One electron on the bare nuclei of C₂H₅NO (SMILES N/C=C\O)

The 9 nuclei of C₂H₅NO are fixed by this idealized Z-matrix, in bohr and degrees:
N1
C2 N1 2.6
C3 C2 2.5 N1 126
O4 C3 2.6 C2 123 N1 5
H5 N1 1.95 C2 112 C3 160
H6 N1 1.9 C2 113 C3 35
H7 C2 2.05 N1 114 H5 −20
H8 C3 2.05 C2 124 N1 −175
H9 O4 1.85 C3 106 C2 15
One nonrelativistic electron in ℝ³ has H = −½Δ − Σ Zᵢ/rᵢ in atomic units. We enclose the deepest levels of this ion, C₂H₅NO³¹⁺.

Bounds are rounded outwards (lower ones down, upper ones up). Percentages come from the printed numbers.

Near a nucleus Z, the other 8 attract by Φ + U₁ + U₂ + …, where the multipole Uₗ has the angular mean square (Mₗrˡ)²/(2l+1), so M₁ is the field. Its 1s level should be near e = −Z²/2 − Φ. Distances are shown rounded, but all sums use them unrounded.
N1: Φ = 6/2.6 + 6/4.54 + 8/5.45 + 1/1.95 + 1/1.9 + 1/3.91 + 1/6.42 + 1/4.57 ≈ 6.766, so e ≈ −31.266. The fields, 0.89 from C2, 0.29 from C3, 0.28 from H6, 0.27 from O4 and 4 more, combine to M₁ = 1.26; M₂ = 0.378 and M₃ = 0.221.
C2: Φ = 7/2.6 + 6/2.5 + 8/4.48 + 1/3.79 + 1/3.77 + 1/2.05 + 1/4.02 + 1/4.51 ≈ 8.364, so e ≈ −26.364. The fields, 1.0 from N1, 0.96 from C3, 0.40 from O4, 0.24 from H7 and 4 more, combine to M₁ = 1.10; M₂ = 0.599 and M₃ = 0.295.
C3: Φ = 7/4.54 + 6/2.5 + 8/2.6 + 1/6.11 + 1/4.95 + 1/3.95 + 1/2.05 + 1/3.58 ≈ 8.403, so e ≈ −26.403. The fields, 1.2 from O4, 0.96 from C2, 0.34 from N1, 0.24 from H8 and 4 more, combine to M₁ = 1.19; M₂ = 0.604 and M₃ = 0.314.
O4: Φ = 7/5.45 + 6/4.48 + 6/2.6 + 1/7.31 + 1/5.06 + 1/6.33 + 1/3.89 + 1/1.85 ≈ 6.221, so e ≈ −38.221. The fields, 0.89 from C3, 0.30 from C2, 0.29 from H9, 0.24 from N1 and 4 more, combine to M₁ = 1.45; M₂ = 0.376 and M₃ = 0.182.

Cutting space into disjoint balls and their exterior, with Neumann conditions, lowers every level. For a nucleus alone in a ball of radius d, the slopes of hydrogen's regular s and p solutions at Zd give floors, in units of Z²: O (d = 1) has its first two levels above −0.501×64 and −0.159×64; N (d = 0.8) has its first two levels above −0.503×49 and −0.181×49; C (d = 0.9) has its first two levels above −0.504×36 and −0.183×36; H (d = 0.5) has no level under −3.056. In O4's ball the others attract by at most Σ Z/(distance − 1) ≈ 7/4.45 + 6/3.48 + 6/1.6 + 1/6.31 + 1/4.06 + 1/5.33 + 1/2.89 + 1/0.85, which rounds up to 9.2. The exterior's potential is harmonic, so it is lowest on some ball's surface. For each ball, here are that attraction, the floors under its first two levels, and the floor under the potential on its surface.
ball | others | first | second | surface
N1 | 9.3 | −34.0 | −18.2 | −18.1
C2 | 12.3 | −30.5 | −18.9 | −19.0
C3 | 12.4 | −30.6 | −19.0 | −19.1
O4 | 9.2 | −41.3 | −19.4 | −17.2
H9 (the worst H) | 12.0 | −15.1 | – | −14.0
So at most 4 levels lie under ρ = −19.4, set by O4's second level, and the ground energy is at least −41.3, against −512 for the united atom.

With that count, Temple's lower bound lies about σ²/(−19.4 − e) under the energy of a trial function with variance σ². A plain 1s has σ² ≈ M₁²/Z² + 9M₂²/2Z⁴ + 45M₃²/Z⁶. The factor 1 + Σ Uₗ(1/(lZ²) + r/((l+1)Z)), over l ≤ L, cancels those multipoles and gains about 9M₁²/4Z⁴ + 15M₂²/2Z⁶ + 525M₃²/8Z⁸.
N1: σ² ≈ 1.26²/49 + 0.378²/534 + 0.221²/2614 ≈ 0.033, and with every remainder bounded it is at most 0.033, costing 0.033/11.9 = 0.0028. Polarizing gains 0.0015 + 9.1×10⁻⁶ + 5.6×10⁻⁷, and leaves σ² ≤ 0.00039, 4.7×10⁻⁵, 2.3×10⁻⁵ for L = 1, 2, 3.
C2: σ² ≈ 1.10²/36 + 0.599²/288 + 0.295²/1037 ≈ 0.035, and with every remainder bounded it is at most 0.036, costing 0.036/6.96 = 0.0052. Polarizing gains 0.0021 + 5.8×10⁻⁵ + 3.4×10⁻⁶, and leaves σ² ≤ 0.0015, 0.00018, 5.6×10⁻⁵ for L = 1, 2, 3.
C3: σ² ≈ 1.19²/36 + 0.604²/288 + 0.314²/1037 ≈ 0.041, and with every remainder bounded it is at most 0.042, costing 0.042/7.00 = 0.0060. Polarizing gains 0.0025 + 5.9×10⁻⁵ + 3.9×10⁻⁶, and leaves σ² ≤ 0.0016, 0.00021, 7.2×10⁻⁵ for L = 1, 2, 3.
O4: σ² ≈ 1.45²/64 + 0.376²/910 + 0.182²/5825 ≈ 0.033, and with every remainder bounded it is at most 0.034, costing 0.034/18.8 = 0.0018. Polarizing gains 0.0012 + 4.0×10⁻⁶ + 1.3×10⁻⁷, and leaves σ² ≤ 0.00022, 1.9×10⁻⁵, 1.2×10⁻⁵ for L = 1, 2, 3.

Lehmann's method treats the 4 functions together: if (H−λ)(H−ρ) is negative on the span of m of them, m levels lie between λ and ρ. Terms between sites are bounded by Cauchy–Schwarz. This and Ritz's upper bounds take 0.5 s of interval arithmetic. The table has each level's enclosure without polarization, its widths before rounding as L grows, and the best enclosure.
level | near | L=0 | widths at L=1, 2, 3 | best | width/Φ
1 | O4 | [−38.2231, −38.2213] | 1×10⁻⁵, 9×10⁻⁷, 5×10⁻⁷ | [−38.2224849, −38.2224843] | 1×10⁻⁵%
2 | N1 | [−31.2689, −31.2660] | 3×10⁻⁵, 4×10⁻⁶, 2×10⁻⁶ | [−31.267548, −31.267545] | 4×10⁻⁵%
3 | C3 | [−26.4094, −26.4033] | 0.0003, 9×10⁻⁵, 6×10⁻⁵ | [−26.40599, −26.40592] | 0.0008%
4 | C2 | [−26.3693, −26.3640] | 0.0003, 8×10⁻⁵, 6×10⁻⁵ | [−26.36635, −26.36629] | 0.0007%

The C levels spread over at least 0.0395, from C3 up to C2. To more digits C3's e is in [−26.4033988, −26.4033987], so level 3 lies between 0.00252 and 0.00260 below it. The balls' −41.3 was 8.1% too low.